Be₃He¹³⁺ as an even chain: a two-sided bound from Temple's inequality, with the next level bounded by Sturmians

An electron moves around these fixed nuclei, with positions (x, y, z) in bohr:
  1: charge 2 at (0, 0, −0.538)
  2: charge 4 at (0, 0, −0.258)
  3: charge 4 at (0, 0, 0.022)
  4: charge 4 at (0, 0, 0.302)
E is the ground-state energy. In atomic units, without the constant repulsion between the nuclei, H = −∇²/2 + V, where V is the sum over the nuclei of −(charge)/(distance from the nucleus). Write Δ for ∇².
A variational calculation with many Gaussians gives E ≈ −37.828 (computed). It guides the search, but the proof does not rely on it. The task is to bound E from both sides, without a basis set. Proved bounds are rounded outwards at each step, and the window comes from the printed bounds.

Let E₁ be the next level among states that are even in x and y, as the lowest one is. On these states (H − E)(H − E₁) ≥ 0, as no level lies between. For a trial state with mean ⟨H⟩ < E₁ and variance σ² = ⟨H²⟩ − ⟨H⟩², that gives
  ⟨H⟩ − σ²/(E₁ − ⟨H⟩) ≤ E ≤ ⟨H⟩ (Temple's inequality).
E₁ may be replaced by a proved lower bound that is still above ⟨H⟩, but not by a variational estimate, which is too high. So first bound E₁ from below.

Let T = (k² − ∇²)/2. By the Birman–Schwinger principle, H has as many levels below −k²/2 as −kT⁻¹V has eigenvalues above k. For one nucleus of charge Z, that operator's eigenvalues are Z/n, and its eigenfunctions are the Sturmians of shell n, which are hydrogen-like orbitals that all have the exponent k. Keep the shells n ≤ N on each nucleus, and raise its other eigenvalues to Z/(N + 1). In the inner product ⟨f|T|g⟩, that gives
  −kT⁻¹V ≤ C + F,
where the number C is the sum of Z/(N + 1) over the nuclei, and F is the sum of Z(1/n − 1/(N + 1)) times the projection on each shell that is kept. F has finite rank, so its eigenvalues are those of a small matrix of the Sturmians' overlaps. These are polynomials times exponentials, such as (1 + kR) exp(−kR) for two 1s Sturmians a distance R apart. If C plus F's second largest eigenvalue on these states is at most k, then E₁ ≥ −k²/2. Here are the smallest such k, rounded up, as shells are added:
  N | size of the matrix | C | k | F's two largest eigenvalues | −k²/2, rounded down
  1 | 4 | 7.000 | 9 | 2.875, 1.997 | −40.5
  2 | 12 | 4.667 | 7.83 | 4.645, 3.155 | −30.7
  3 | 28 | 3.500 | 7.45 | 5.816, 3.940 | −27.8
At k = 7.45, the condition was verified in interval arithmetic, which proves E₁ ≥ −27.8.

Terms that are alike share a coefficient, and are written as sums:
  Σ is over all the nuclei
  Σ_A is over nucleus 1
  Σ_B is over nucleus 2
  Σ_C is over nucleus 3
  Σ_D is over nucleus 4
  Σ_K is over the pair (1, 2), 0.28 apart
  Σ_L is over the pair (2, 3), 0.28 apart
  Σ_M is over the pair (3, 4), 0.28 apart
Inside a sum, a is the electron's distance from the first nucleus and b from the second. So |∇a| = 1 and Δa = 2/a, and c = ∇a·∇b is the cosine of the angle between the directions to the two nuclei. Also r² = x² + y² + z².

Now take ψ = P, with P a combination of Slater-like functions, so that Hψ = VP − ΔP/2. The variance is the mean square of Hψ/ψ − ⟨H⟩, the deviation of the local energy. The tables of regions show where that is large, but do not steer the search. Each round scans a fixed list of functions, with exponents and constants sized from the variational calculation, skipping any that are nearly combinations of those in use. Of the candidates that do not raise ⟨H⟩ too far, it keeps the one that gives the least σ². The others shown are sampled afterwards, favouring a low σ² or ⟨H⟩ but leaving out near-ties with the one kept. These rounds are only computed, and the last state is then treated rigorously.

Using the computed E, draw an exponent at random near 0.9√(−2E), and round it. Start with equal orbitals on all the nuclei, P = Σ(exp(−8.3a)).
Then ⟨H⟩ ≈ −32.7 and σ² ≈ 750. Temple's correction is about 750/4.9 ≈ 150.

Round 1. The variance comes from these regions:
  region | probability | share of σ² | mean deviation there
  within 0.1 of nucleus 1 | 4% | 50% | 60
  within 0.1 of nucleus 2 | 6% | 10% | 15
  within 0.1 of nucleus 3 | 6% | 10% | 11
  within 0.1 of nucleus 4 | 4% | 17% | 31
  in between | 79% | 13% | −7
  over 0.5 from every nucleus | 1% | under 0.5% | −8
Some of the candidates have these Laplacians:
  f = Σ_L(exp(−4.15a − 4.15b)), Δf = Σ_L((−8.3/a − 8.3/b + 34.445(1 + c)) exp(−4.15a − 4.15b)).
  f = Σ_C(a exp(−8.3a)), Δf = Σ_C((2/a − 33.2 + 68.89a) exp(−8.3a)).
  f = Σ_L((a + b) exp(−4.15a − 4.15b)), Δf = Σ_L((2/a − 8.3(a + b)/a + 2/b − 8.3(a + b)/b − 16.6(1 + c) + 34.445(1 + c)(a + b)) exp(−4.15a − 4.15b)).
  f = Σ_B(exp(−30a)), Δf = Σ_B((900 − 60/a) exp(−30a)).
  f = exp(−15√(0.2 + r²)), Δf = (225r²/(0.2 + r²) + 15r²/((0.2 + r²)√(0.2 + r²)) − 45/√(0.2 + r²)) exp(−15√(0.2 + r²)).
  f = Σ_M(b² exp(−8.3a)), Δf = Σ_M((6 − 16.6b²/a + 68.89b² − 33.2bc) exp(−8.3a)).
With the coefficients that minimize σ² for each of the 90 candidates, the results include:
  function | its coefficient | ⟨H⟩ | σ²
  Σ_L(exp(−4.15a − 4.15b)) | 23 | −35.99 | 89.2
  Σ_C(a exp(−8.3a)) | 9.4 | −36.23 | 274
  Σ_L((a + b) exp(−4.15a − 4.15b)) | 19 | −36.58 | 69.9
  Σ_B(exp(−30a)) | −0.18 | −32.77 | 685
  exp(−15√(0.2 + r²)) | 1600 | −36.68 | 128
  Σ_M(b² exp(−8.3a)) | 25 | −35.63 | 379
Keep Σ_L((a + b) exp(−4.15a − 4.15b)). Rounded, P = Σ(exp(−8.3a)) + 20 Σ_L((a + b) exp(−4.15a − 4.15b)).
Then ⟨H⟩ ≈ −36.6 and σ² ≈ 70. Temple's correction is about 70/8.8 ≈ 8.0.

Round 2. The variance comes from these regions:
  region | probability | share of σ² | mean deviation there
  within 0.1 of nucleus 1 | 1% | 27% | 27
  within 0.1 of nucleus 2 | 4% | 16% | −12
  within 0.1 of nucleus 3 | 4% | 21% | −15
  within 0.1 of nucleus 4 | 1% | 2% | −3
  in between | 87% | 33% | 1
  over 0.5 from every nucleus | 3% | 1% | 4.4
Some of the candidates have these Laplacians:
  f = Σ_L(exp(−6.64a − 1.66b)), Δf = Σ_L((−13.28/a − 3.32/b + 2.7556(17 + 8c)) exp(−6.64a − 1.66b)).
  f = Σ_D(a³ exp(−8.3a)), Δf = Σ_D((12a − 66.4a² + 68.89a³) exp(−8.3a)).
  f = Σ_M((a² − b²) exp(−15a)), Δf = Σ_M((−90a + 30b²/a + 225a² − 225b² + 60bc) exp(−15a)).
  f = Σ_A(exp(−8.3a)), Δf = Σ_A((68.89 − 16.6/a) exp(−8.3a)).
  f = Σ_K(exp(−6.64a − 1.66b)), Δf = Σ_K((−13.28/a − 3.32/b + 2.7556(17 + 8c)) exp(−6.64a − 1.66b)).
With the coefficients that minimize σ² for each of the 89 candidates, the results include:
  function | its coefficient | ⟨H⟩ | σ²
  Σ_L(exp(−6.64a − 1.66b)) | 3.2 | −36.58 | 46.5
  Σ_D(a³ exp(−8.3a)) | no gain (meaning under about 1%)
  Σ_L(exp(−4.15a − 4.15b)) | 9.7 | −37.03 | 24.7
  Σ_M((a² − b²) exp(−15a)) | −6.2 | −36.63 | 60.4
  Σ_A(exp(−8.3a)) | −0.82 | −37.18 | 36.2
  Σ_K(exp(−6.64a − 1.66b)) | −1.4 | −37.19 | 41.1
Keep Σ_L(exp(−4.15a − 4.15b)). Rounded, P = Σ(exp(−8.3a)) + 20 Σ_L((a + b) exp(−4.15a − 4.15b)) + 10 Σ_L(exp(−4.15a − 4.15b)).
Then ⟨H⟩ ≈ −37.0 and σ² ≈ 25. Temple's correction is about 25/9.2 ≈ 2.7.

Round 3. The variance comes from these regions:
  region | probability | share of σ² | mean deviation there
  within 0.1 of nucleus 1 | 1% | 18% | 14
  within 0.1 of nucleus 2 | 5% | 5% | −1.9
  within 0.1 of nucleus 3 | 6% | 13% | −5
  within 0.1 of nucleus 4 | 1% | 7% | −15
  in between | 85% | 56% | 0.4
  over 0.5 from every nucleus | 2% | 1% | 2.6
Some of the candidates have these Laplacians:
  f = z exp(−8.3√(0.2 + r²))/(0.2 + r²), Δf = (−41.5z/((0.2 + r²)√(0.2 + r²)) − 10z/(0.2 + r²)² + 68.89r²z/(0.2 + r²)² + 41.5r²z/((0.2 + r²)²√(0.2 + r²)) + 8r²z/(0.2 + r²)³) exp(−8.3√(0.2 + r²)).
  f = Σ_D(a² exp(−8.3a)), Δf = Σ_D((6 − 49.8a + 68.89a²) exp(−8.3a)).
  f = z exp(−15√(0.05 + r²)), Δf = (225r²z/(0.05 + r²) + 15r²z/((0.05 + r²)√(0.05 + r²)) − 75z/√(0.05 + r²)) exp(−15√(0.05 + r²)).
  f = Σ_C(exp(−30a)), Δf = Σ_C((900 − 60/a) exp(−30a)).
  f = Σ_K(exp(−8.3a)/(0.5 + b)), Δf = Σ_K((−16.6/(a(0.5 + b)) + 68.89/(0.5 + b) − 2/(b(0.5 + b)²) + 16.6c/(0.5 + b)² + 2/(0.5 + b)³) exp(−8.3a)).
  f = Σ_L(a² exp(−8.3b)), Δf = Σ_L((6 − 16.6a²/b + 68.89a² − 33.2ac) exp(−8.3b)).
With the coefficients that minimize σ² for each of the 88 candidates, the results include:
  function | its coefficient | ⟨H⟩ | σ²
  Σ_M((a² − b²) exp(−15a)) | −2.0 | −37.03 | 24.3
  z exp(−8.3√(0.2 + r²))/(0.2 + r²) | 41 | −37.54 | 17.3
  Σ_D(a² exp(−8.3a)) | no gain
  z exp(−15√(0.05 + r²)) | 260 | −37.36 | 14.4
  Σ_C(exp(−30a)) | 0.12 | −37.03 | 24.0
  Σ_K(exp(−8.3a)/(0.5 + b)) | −0.54 | −37.27 | 16.6
  Σ_L(a² exp(−8.3b)) | 14 | −37.36 | 17.1
Keep z exp(−15√(0.05 + r²)). Rounded, P = Σ(exp(−8.3a)) + 20 Σ_L((a + b) exp(−4.15a − 4.15b)) + 14 Σ_L(exp(−4.15a − 4.15b)) + 260z exp(−15√(0.05 + r²)).
Then ⟨H⟩ ≈ −37.4 and σ² ≈ 15. Temple's correction is about 15/9.6 ≈ 1.6.

Round 4. The variance comes from these regions:
  region | probability | share of σ² | mean deviation there
  within 0.1 of nucleus 1 | 1% | 21% | 11
  within 0.1 of nucleus 2 | 5% | 4% | 1.2
  within 0.1 of nucleus 3 | 6% | 8% | −1.8
  within 0.1 of nucleus 4 | 1% | 23% | −20
  in between | 85% | 43% | 0.1
  over 0.5 from every nucleus | 2% | 1% | 2.5
Some of the candidates have these Laplacians:
  f = Σ_K((a − b)² exp(−4.15a − 4.15b)), Δf = Σ_K((4(a − b)/a − 8.3(a − b)²/a − 4(a − b)/b − 8.3(a − b)²/b + 4(1 − c) + 34.445(1 + c)(a − b)²) exp(−4.15a − 4.15b)).
  f = Σ_L(b² exp(−8.3a)), Δf = Σ_L((6 − 16.6b²/a + 68.89b² − 33.2bc) exp(−8.3a)).
  f = Σ_M(exp(−1.66a − 6.64b)), Δf = Σ_M((−3.32/a − 13.28/b + 2.7556(17 + 8c)) exp(−1.66a − 6.64b)).
  f = Σ_C(a² exp(−30a)), Δf = Σ_C((6 − 180a + 900a²) exp(−30a)).
  f = Σ_L(exp(−8.3a)/(0.2 + b)), Δf = Σ_L((−16.6/(a(0.2 + b)) + 68.89/(0.2 + b) − 2/(b(0.2 + b)²) + 16.6c/(0.2 + b)² + 2/(0.2 + b)³) exp(−8.3a)).
  f = Σ_B(a² exp(−30a)), Δf = Σ_B((6 − 180a + 900a²) exp(−30a)).
With the coefficients that minimize σ² for each of the 87 candidates, the results include:
  function | its coefficient | ⟨H⟩ | σ²
  Σ_K((a − b)² exp(−4.15a − 4.15b)) | −17 | −37.49 | 8.08
  Σ_L(b² exp(−8.3a)) | 6.7 | −37.24 | 13.2
  Σ_M(exp(−1.66a − 6.64b)) | 4.3 | −37.69 | 8.29
  Σ_C(a² exp(−30a)) | −87 | −37.35 | 14.0
  Σ_A(exp(−8.3a)) | −0.69 | −37.48 | 8.92
  Σ_L(exp(−8.3a)/(0.2 + b)) | no gain
  Σ_B(a² exp(−30a)) | no gain
Keep Σ_K((a − b)² exp(−4.15a − 4.15b)). Rounded, P = Σ(exp(−8.3a)) + 10 Σ_L((a + b) exp(−4.15a − 4.15b)) + 10 Σ_L(exp(−4.15a − 4.15b)) + 180z exp(−15√(0.05 + r²)) − 17 Σ_K((a − b)² exp(−4.15a − 4.15b)).
Then ⟨H⟩ ≈ −37.49 and σ² ≈ 8.3. Temple's correction is about 8.3/9.7 ≈ 0.86.

Round 5. The variance comes from these regions:
  region | probability | share of σ² | mean deviation there
  within 0.1 of nucleus 1 | 1% | 7% | 7
  within 0.1 of nucleus 2 | 5% | 9% | 0.6
  within 0.1 of nucleus 3 | 7% | 7% | 2.1
  within 0.1 of nucleus 4 | 1% | 18% | −11
  in between | 84% | 58% | −0.2
  over 0.5 from every nucleus | 2% | 1% | 1.6
Some of the candidates have these Laplacians:
  f = Σ_D(a² exp(−15a)), Δf = Σ_D((6 − 90a + 225a²) exp(−15a)).
  f = Σ_M((a + b) exp(−4.15a − 4.15b)), Δf = Σ_M((2/a − 8.3(a + b)/a + 2/b − 8.3(a + b)/b − 16.6(1 + c) + 34.445(1 + c)(a + b)) exp(−4.15a − 4.15b)).
With the coefficients that minimize σ² for each of the 86 candidates, the results include:
  function | its coefficient | ⟨H⟩ | σ²
  Σ_D(a² exp(−15a)) | 19 | −37.53 | 7.75
  z² exp(−8.3√(0.05 + r²))/(0.05 + r²) | 2.2 | −37.52 | 7.61
  Σ_M((a + b) exp(−4.15a − 4.15b)) | 4.0 | −37.70 | 6.31
  Σ_M(exp(−1.66a − 6.64b)) | 1.8 | −37.68 | 5.46
Keep Σ_M(exp(−1.66a − 6.64b)). Rounded, P = Σ(exp(−8.3a)) + 14 Σ_L((a + b) exp(−4.15a − 4.15b)) + 14 Σ_L(exp(−4.15a − 4.15b)) + 270z exp(−15√(0.05 + r²)) − 17 Σ_K((a − b)² exp(−4.15a − 4.15b)) + 2 Σ_M(exp(−1.66a − 6.64b)).
Then ⟨H⟩ ≈ −37.70 and σ² ≈ 5.5. Temple's correction is about 5.5/9.9 ≈ 0.56.
One more round still finds a gain, but only five rounds were planned, so stop here.

For the last state kept, integration with interval arithmetic on boxes, with separate bounds at the nuclei and far away, gives −37.716 ≤ ⟨H⟩ ≤ −37.689 and σ² ≤ 5.59. Temple's correction is at most 5.59/9.88 ≤ 0.566, which proves −38.282 ≤ E ≤ −37.689, a window of 0.59.